Ground-state bootstrap of a loop of five Josephson junctions

Superconducting islands 1, 2, 3 and 4 and the ground, 0, are joined by the junctions 1–2, 1–3, 2–0, 3–4 (flux phase π) and 4–0. A junction of the default area, 1, has capacitance C and Josephson energy 15, in units of e²/2C. A further capacitance C joins each of 1–0, 2–0, 3–0 and 4–0. H = 4nᵀc⁻¹n + V, where c is the capacitance matrix in units of C, nⱼ = −i ∂/∂φⱼ counts Cooper pairs, with no cut-off, and
  V = −15 cos φ₂ − 15 cos φ₄ − 15 cos(φ₁ − φ₃) − 15 cos(φ₁ − φ₂) + 15 cos(φ₃ − φ₄).
Bound the ground energy E₀ on both sides.

Bounds, including derived ones, are rounded outwards (lower ones down, upper ones up). Gaps and growth factors come from the printed numbers.

Here c = [3, −1, −1, 0; −1, 3, 0, 0; −1, 0, 3, −1; 0, 0, −1, 3], so the charging energy is (96n₁² + 64n₁n₂ + 72n₁n₃ + 24n₁n₄ + 84n₂² + 24n₂n₃ + 8n₂n₄ + 96n₃² + 64n₃n₄ + 84n₄²)/55. The ground state is invariant under (φ₁, φ₂, φ₃, φ₄) → (−φ₁, −φ₂, −φ₃, −φ₄) and (φ₁, φ₂, φ₃, φ₄) → (φ₃ + π, φ₄, φ₁ + π, φ₂). For an angle θ, write i[H, θ] = 2κm with [θ, m] = i, and V′ = i[m, V]. The stationarity of m sin tθ is the recursion 2κt⟨m cos tθ m⟩ = ⟨V′ sin tθ⟩ − ½κt³⟨cos tθ⟩. For instance, at t = 1:
  θ = φ₁ − φ₃: κ = 24/11, m = (3n₁ + n₂ − 3n₃ − n₄)/6, V′ = 2.5 sin φ₂ − 2.5 sin φ₄ + 15 sin(φ₁ − φ₃) + 5 sin(φ₁ − φ₂) + 5 sin(φ₃ − φ₄)
    ⟨m cos θ m⟩ = (330 − 110⟨cos(φ₁ − φ₄)⟩ − 48⟨cos(φ₁ − φ₃)⟩ + 110⟨cos(φ₂ − φ₃)⟩ − 55⟨cos(φ₁ + φ₂ − φ₃)⟩ + 55⟨cos(φ₁ − φ₃ + φ₄)⟩ − 55⟨cos(φ₁ − φ₃ − φ₄)⟩ + 55⟨cos(φ₁ − φ₂ − φ₃)⟩ − 330⟨cos(2φ₁ − 2φ₃)⟩ − 110⟨cos(2φ₁ − φ₂ − φ₃)⟩ + 110⟨cos(φ₁ − 2φ₃ + φ₄)⟩)/192
  θ = φ₁ − φ₂: κ = 116/55, m = (16n₁ − 13n₂ + 6n₃ + 2n₄)/29, V′ = (−195 sin φ₂ + 30 sin φ₄ + 150 sin(φ₁ − φ₃) + 435 sin(φ₁ − φ₂) − 60 sin(φ₃ − φ₄))/29
    ⟨m cos θ m⟩ = (23925 + 10725⟨cos φ₁⟩ − 3364⟨cos(φ₁ − φ₂)⟩ + 8250⟨cos(φ₂ − φ₃)⟩ − 1650⟨cos(φ₁ − φ₂ + φ₄)⟩ + 1650⟨cos(φ₁ − φ₂ − φ₄)⟩ − 10725⟨cos(φ₁ − 2φ₂)⟩ − 8250⟨cos(2φ₁ − φ₂ − φ₃)⟩ − 23925⟨cos(2φ₁ − 2φ₂)⟩ + 3300⟨cos(φ₁ − φ₂ + φ₃ − φ₄)⟩ − 3300⟨cos(φ₁ − φ₂ − φ₃ + φ₄)⟩)/13456

For a real periodic F, H is the local energy ε = (H exp F)/exp F plus a positive form in the operators ∂ⱼ − ∂ⱼF. Take
  F = 1.6 cos φ₂ + 1.6 cos φ₄ + 1.5 cos(φ₁ − φ₃) + 1.5 cos(φ₁ − φ₂) − 1.5 cos(φ₃ − φ₄)
  ∂₁F = −1.5 sin(φ₁ − φ₃) − 1.5 sin(φ₁ − φ₂)
  ∂₂F = −1.6 sin φ₂ + 1.5 sin(φ₁ − φ₂)
  ∂₃F = 1.5 sin(φ₁ − φ₃) + 1.5 sin(φ₃ − φ₄)
  ∂₄F = −1.6 sin φ₄ − 1.5 sin(φ₃ − φ₄)
  ε = (−30552 − 6240 cos φ₁ − 34530 cos φ₂ + 6240 cos φ₃ − 34530 cos φ₄ + 4500 cos(φ₁ − φ₄) − 32250 cos(φ₁ − φ₃) − 32550 cos(φ₁ − φ₂) + 5376 cos 2φ₂ + 512 cos(φ₂ + φ₄) − 512 cos(φ₂ − φ₄) − 4500 cos(φ₂ − φ₃) + 32550 cos(φ₃ − φ₄) + 5376 cos 2φ₄ + 2400 cos(φ₁ + φ₂ − φ₃) − 2400 cos(φ₁ − φ₃ + φ₄) + 2400 cos(φ₁ − φ₃ − φ₄) + 960 cos(φ₁ − φ₂ + φ₄) − 960 cos(φ₁ − φ₂ − φ₄) − 2400 cos(φ₁ − φ₂ − φ₃) + 6240 cos(φ₁ − 2φ₂) − 960 cos(φ₂ + φ₃ − φ₄) + 960 cos(φ₂ − φ₃ + φ₄) − 6240 cos(φ₃ − 2φ₄) + 6750 cos(2φ₁ − 2φ₃) + 4500 cos(2φ₁ − φ₂ − φ₃) + 6525 cos(2φ₁ − 2φ₂) − 4500 cos(φ₁ − 2φ₃ + φ₄) − 1800 cos(φ₁ − φ₂ + φ₃ − φ₄) + 1800 cos(φ₁ − φ₂ − φ₃ + φ₄) + 6525 cos(2φ₃ − 2φ₄))/2750
A sum of squares proves ε ≥ −49.1, so E₀ ≥ −49.1.

At level L, an operator O combines products of up to L of V's exponentials, and of up to L − 1 with one nⱼ. Every state has ⟨O†O⟩ ≥ 0, and the ground state is stationary and has ⟨O†[H, O]⟩ ≥ 0 too. The least and greatest ⟨H⟩ that they allow bound E₀, by exactly checked semidefinite duals. The gap is from the lower bound to the best trial energy, relative to the zero-point energy, E₀ − min V ≈ 14.4.

L | operators | lower, from ⟨O†O⟩ alone | lower | upper | gap | seconds
1 | 15 | −59.8 | −59.8 | none | 0.94 | 0.1
2 | 105 | −46.46 | −46.366 | −42.3 | 0.0039 | 29

Trial states give E₀ ≤ −43.6 (a product state) and E₀ ≤ −46.310 (all |nⱼ| ≤ 9). With constraints left out at level 2:

restriction | lower | distance from the best trial energy grows by
only multiples of one term's angle | −46.81 | ×8.9
no product of two exponentials | −47.9 | ×28
no new operator uses φ₁ − φ₃ | −46.61 | ×5.4

The constraints bound other means too. The last two columns are uncertified.

mean of | certified at level 2, with ⟨H⟩ ≤ the trial energy | an optimum of ⟨O†O⟩ ≥ 0 at level 1 | product state
cos(φ₁ − φ₂) | [0.693, 0.704] | 0.88 | 0.65
cos(φ₁ − φ₃) | [0.679, 0.702] | 0.88 | 0.64
cos φ₂ | [0.7207, 0.7296] | 0.90 | 0.76
n₁² | [1.329, 1.396] | 1.37 | 1.17

With a flux phase of 0 on junction 3–4 instead, level 2 and a trial state put E₀ in [−58.9170, −58.9146], lower by at least 12.5.